Anticommuting sets for ten Majorana fermions with eleven couplings

The γᵢ are Hermitian, with γᵢγⱼ + γⱼγᵢ = 2δᵢⱼ, and act on 32 states, of both fermion parities. A string is a Hermitian product such as iγ₁γ₂, and squares to 1. Enclose the lowest eigenvalue E₀ of
  (a) H = −3iγ₂γ₇ + γ₁γ₂γ₃γ₁₀ + γ₁γ₂γ₆γ₇ + 2γ₁γ₄γ₅γ₁₀ − 3γ₁γ₄γ₆γ₇ − 3γ₂γ₃γ₇γ₉ − 2γ₂γ₃γ₉γ₁₀ − 3γ₂γ₄γ₇γ₉ + 3γ₂γ₅γ₈γ₉ + 3γ₂γ₇γ₈γ₁₀ + 3γ₅γ₆γ₉γ₁₀
  (b) H = 2iγ₂γ₇ − γ₁γ₂γ₃γ₁₀ + γ₁γ₂γ₆γ₇ − 4γ₁γ₄γ₅γ₁₀ + 3γ₁γ₄γ₆γ₇ − 4γ₂γ₃γ₇γ₉ − 4γ₂γ₃γ₉γ₁₀ − 2γ₂γ₄γ₇γ₉ − 4γ₂γ₅γ₈γ₉ − 2γ₂γ₇γ₈γ₁₀ + γ₅γ₆γ₉γ₁₀

Bounds are rounded outwards (lower ones down, upper ones up). Percentages come from the rounded numbers as printed.

(a) Giving each term its own lowest eigenvalue, E₀ ≥ −27. These terms anticommute:
  iγ₂γ₇ with γ₁γ₂γ₃γ₁₀, γ₁γ₄γ₆γ₇, γ₂γ₃γ₉γ₁₀, γ₂γ₅γ₈γ₉
  γ₁γ₂γ₃γ₁₀ with γ₁γ₄γ₆γ₇, γ₂γ₃γ₉γ₁₀, γ₂γ₄γ₇γ₉, γ₂γ₅γ₈γ₉, γ₅γ₆γ₉γ₁₀
  γ₁γ₂γ₆γ₇ with γ₁γ₄γ₅γ₁₀, γ₁γ₄γ₆γ₇, γ₂γ₃γ₉γ₁₀, γ₂γ₅γ₈γ₉, γ₅γ₆γ₉γ₁₀
  γ₁γ₄γ₅γ₁₀ with γ₂γ₃γ₉γ₁₀, γ₂γ₄γ₇γ₉, γ₂γ₅γ₈γ₉, γ₂γ₇γ₈γ₁₀
  γ₁γ₄γ₆γ₇ with γ₂γ₃γ₇γ₉, γ₂γ₇γ₈γ₁₀, γ₅γ₆γ₉γ₁₀
  γ₂γ₃γ₇γ₉ with γ₂γ₃γ₉γ₁₀, γ₂γ₄γ₇γ₉, γ₅γ₆γ₉γ₁₀
  γ₂γ₄γ₇γ₉ with γ₅γ₆γ₉γ₁₀
  γ₂γ₇γ₈γ₁₀ with γ₅γ₆γ₉γ₁₀
A sum Σ aP of mutually anticommuting strings squares to Σ a², so it is at least −√(Σ a²). Splitting the terms into such groups,
  −3iγ₂γ₇ + 3γ₂γ₅γ₈γ₉ + γ₁γ₂γ₃γ₁₀ ≥ −√(9 + 9 + 1) = −√19
  γ₁γ₂γ₆γ₇ + 2γ₁γ₄γ₅γ₁₀ − 2γ₂γ₃γ₉γ₁₀ ≥ −√(1 + 4 + 4) = −3
  −3γ₁γ₄γ₆γ₇ + 3γ₂γ₇γ₈γ₁₀ ≥ −√(9 + 9) = −3√2
  −3γ₂γ₃γ₇γ₉ − 3γ₂γ₄γ₇γ₉ + 3γ₅γ₆γ₉γ₁₀ ≥ −√(9 + 9 + 9) = −3√3
and E₀ ≥ −3 − 3√2 − 3√3 − √19 ≥ −16.7977.

Putting a = ⟨P⟩ gives Σ⟨P⟩² ≤ 1 on any such set. These inequalities can be added with weights, even where the sets overlap. The weighted sets
  3 × {iγ₂γ₇, γ₁γ₂γ₃γ₁₀, γ₂γ₅γ₈γ₉}
  2 × {γ₁γ₂γ₆γ₇, γ₁γ₄γ₅γ₁₀, γ₂γ₃γ₉γ₁₀}
  3 × {γ₁γ₄γ₆γ₇, γ₂γ₇γ₈γ₁₀, γ₅γ₆γ₉γ₁₀}
  3 × {γ₂γ₃γ₇γ₉, γ₂γ₄γ₇γ₉, γ₅γ₆γ₉γ₁₀}
add up to 3⟨iγ₂γ₇⟩² + 3⟨γ₁γ₂γ₃γ₁₀⟩² + 2⟨γ₁γ₂γ₆γ₇⟩² + 2⟨γ₁γ₄γ₅γ₁₀⟩² + 3⟨γ₁γ₄γ₆γ₇⟩² + 3⟨γ₂γ₃γ₇γ₉⟩² + 2⟨γ₂γ₃γ₉γ₁₀⟩² + 3⟨γ₂γ₄γ₇γ₉⟩² + 3⟨γ₂γ₅γ₈γ₉⟩² + 3⟨γ₂γ₇γ₈γ₁₀⟩² + 6⟨γ₅γ₆γ₉γ₁₀⟩² ≤ 11. By Cauchy–Schwarz, with each squared coupling divided by its coefficient in that sum,
  ⟨H⟩² ≤ 11·(9/3 + 1/3 + 1/2 + 4/2 + 9/3 + 9/3 + 4/2 + 9/3 + 9/3 + 9/3 + 9/6) = 803/3,
so E₀ ≥ −16.3606.

For an upper bound, start from the uniform mixture with γ₂γ₄γ₇γ₉ = γ₂γ₃γ₉γ₁₀ = 1, γ₂γ₅γ₈γ₉ = γ₂γ₇γ₈γ₁₀ = −1. With c = cos θ and s = sin θ, U = exp(iθG/2) has U†PU = cP + i·sPG if P anticommutes with G. Apply U in turn for
  G = iγ₁γ₂γ₄γ₆γ₈γ₁₀, c₁ = 21/29, s₁ = −20/29
  G = iγ₇γ₁₀, c₂ = 12/13, s₂ = 5/13
  G = γ₅γ₇γ₈γ₉, c₃ = 12/13, s₃ = −5/13
  G = iγ₂γ₄γ₅γ₆γ₇γ₁₀, c₄ = 12/13, s₄ = −5/13
Only products of the fixed strings have nonzero means in the starting state, so ⟨iγ₂γ₇⟩ = −s₃ = 5/13, ⟨γ₁γ₂γ₃γ₁₀⟩ = ⟨γ₁γ₂γ₆γ₇⟩ = ⟨γ₁γ₄γ₅γ₁₀⟩ = 0, ⟨γ₁γ₄γ₆γ₇⟩ = −s₁c₂c₃c₄ = 34560/63713, ⟨γ₂γ₃γ₇γ₉⟩ = s₂ = 5/13, ⟨γ₂γ₃γ₉γ₁₀⟩ = c₂c₃ = 144/169, ⟨γ₂γ₄γ₇γ₉⟩ = c₂c₄ = 144/169, ⟨γ₂γ₅γ₈γ₉⟩ = −c₃ = −12/13, ⟨γ₂γ₇γ₈γ₁₀⟩ = −c₁c₄ = −252/377, ⟨γ₅γ₆γ₉γ₁₀⟩ = c₂s₄ = −60/169. This gives ⟨H⟩ = −3·(5/13) − 3·(34560/63713) − 3·(5/13) − 2·(144/169) − 3·(144/169) + 3·(−12/13) + 3·(−252/377) + 3·(−60/169) ≤ −14.0349.

Hence −16.3606 ≤ E₀ ≤ −14.0349, a gap of 17% of the trial energy's depth below the spectrum's mean (at 0). Numerically (uncertified) E₀ ≈ −15.3008, so the upper bound has 54% of the slack. In the numerical ground state the sets have Σ⟨P⟩² ≈ 0.96, 0.89, 0.91, 0.96. Equality in the bound would need, among other things, ⟨γ₂γ₃γ₇γ₉⟩ ≈ 0.67, ⟨γ₁γ₄γ₆γ₇⟩ ≈ 0.67 and ⟨γ₁γ₄γ₅γ₁₀⟩ ≈ −0.67, where that state has 0.45, 0.45 and −0.39.

(b) Term by term, E₀ ≥ −28. Grouping the terms,
  2iγ₂γ₇ − 4γ₂γ₅γ₈γ₉ − γ₁γ₂γ₃γ₁₀ ≥ −√(4 + 16 + 1) = −√21
  γ₁γ₂γ₆γ₇ − 4γ₁γ₄γ₅γ₁₀ − 4γ₂γ₃γ₉γ₁₀ ≥ −√(1 + 16 + 16) = −√33
  3γ₁γ₄γ₆γ₇ − 2γ₂γ₇γ₈γ₁₀ ≥ −√(9 + 4) = −√13
  −4γ₂γ₃γ₇γ₉ − 2γ₂γ₄γ₇γ₉ + γ₅γ₆γ₉γ₁₀ ≥ −√(16 + 4 + 1) = −√21
and E₀ ≥ −√13 − 2√21 − √33 ≥ −18.5153.

The weighted sets
  4 × {iγ₂γ₇, γ₁γ₂γ₃γ₁₀, γ₂γ₅γ₈γ₉}
  3 × {γ₁γ₂γ₆γ₇, γ₁γ₄γ₅γ₁₀, γ₂γ₅γ₈γ₉}
  5 × {γ₁γ₂γ₆γ₇, γ₁γ₄γ₅γ₁₀, γ₂γ₃γ₉γ₁₀}
  2 × {γ₂γ₃γ₇γ₉, γ₂γ₃γ₉γ₁₀}
  2 × {γ₁γ₄γ₆γ₇, γ₂γ₃γ₇γ₉, γ₅γ₆γ₉γ₁₀}
  4 × {γ₁γ₄γ₆γ₇, γ₂γ₇γ₈γ₁₀, γ₅γ₆γ₉γ₁₀}
  4 × {γ₂γ₃γ₇γ₉, γ₂γ₄γ₇γ₉, γ₅γ₆γ₉γ₁₀}
add up to 4⟨iγ₂γ₇⟩² + 4⟨γ₁γ₂γ₃γ₁₀⟩² + 8⟨γ₁γ₂γ₆γ₇⟩² + 8⟨γ₁γ₄γ₅γ₁₀⟩² + 6⟨γ₁γ₄γ₆γ₇⟩² + 8⟨γ₂γ₃γ₇γ₉⟩² + 7⟨γ₂γ₃γ₉γ₁₀⟩² + 4⟨γ₂γ₄γ₇γ₉⟩² + 7⟨γ₂γ₅γ₈γ₉⟩² + 4⟨γ₂γ₇γ₈γ₁₀⟩² + 10⟨γ₅γ₆γ₉γ₁₀⟩² ≤ 24. By Cauchy–Schwarz,
  ⟨H⟩² ≤ 24·(4/4 + 1/4 + 1/8 + 16/8 + 9/6 + 16/8 + 16/7 + 4/4 + 16/7 + 4/4 + 1/10) = 11379/35,
so E₀ ≥ −18.0310.

For an upper bound, start from the uniform mixture with γ₁γ₄γ₆γ₇ = −1, γ₂γ₄γ₇γ₉ = γ₂γ₅γ₈γ₉ = γ₂γ₃γ₉γ₁₀ = 1. Apply U in turn for
  G = iγ₃γ₄, c₁ = 12/13, s₁ = −5/13
  G = iγ₁γ₂γ₅γ₇γ₉γ₁₀, c₂ = 24/25, s₂ = 7/25
  G = iγ₁γ₂γ₄γ₆γ₈γ₁₀, c₃ = 24/25, s₃ = 7/25
Then ⟨iγ₂γ₇⟩ = ⟨γ₁γ₂γ₃γ₁₀⟩ = ⟨γ₁γ₂γ₆γ₇⟩ = ⟨γ₅γ₆γ₉γ₁₀⟩ = 0, ⟨γ₁γ₄γ₅γ₁₀⟩ = c₁s₂c₃ = 2016/8125, ⟨γ₁γ₄γ₆γ₇⟩ = −c₁c₃ = −288/325, ⟨γ₂γ₃γ₇γ₉⟩ = −s₁c₂c₃ = 576/1625, ⟨γ₂γ₃γ₉γ₁₀⟩ = ⟨γ₂γ₄γ₇γ₉⟩ = c₁c₂ = 288/325, ⟨γ₂γ₅γ₈γ₉⟩ = c₂ = 24/25, ⟨γ₂γ₇γ₈γ₁₀⟩ = c₁s₃ = 84/325. This gives ⟨H⟩ = −4·(2016/8125) + 3·(−288/325) − 4·(576/1625) − 4·(288/325) − 2·(288/325) − 4·(24/25) − 2·(84/325) ≤ −14.7426.

Hence −18.0310 ≤ E₀ ≤ −14.7426, a gap of 22% of the trial energy's depth below the spectrum's mean (at 0). Numerically E₀ ≈ −15.9129, so the lower bound has 64% of the slack. In the ground state the sets have Σ⟨P⟩² ≈ 0.84, 0.95, 0.81, 0.86, 0.73, 0.78, 0.89. Equality in the bound would need, among other things, ⟨γ₁γ₄γ₅γ₁₀⟩ ≈ 0.67, ⟨iγ₂γ₇⟩ ≈ −0.67 and ⟨γ₂γ₃γ₇γ₉⟩ ≈ 0.67, where that state has 0.39, −0.33 and 0.54.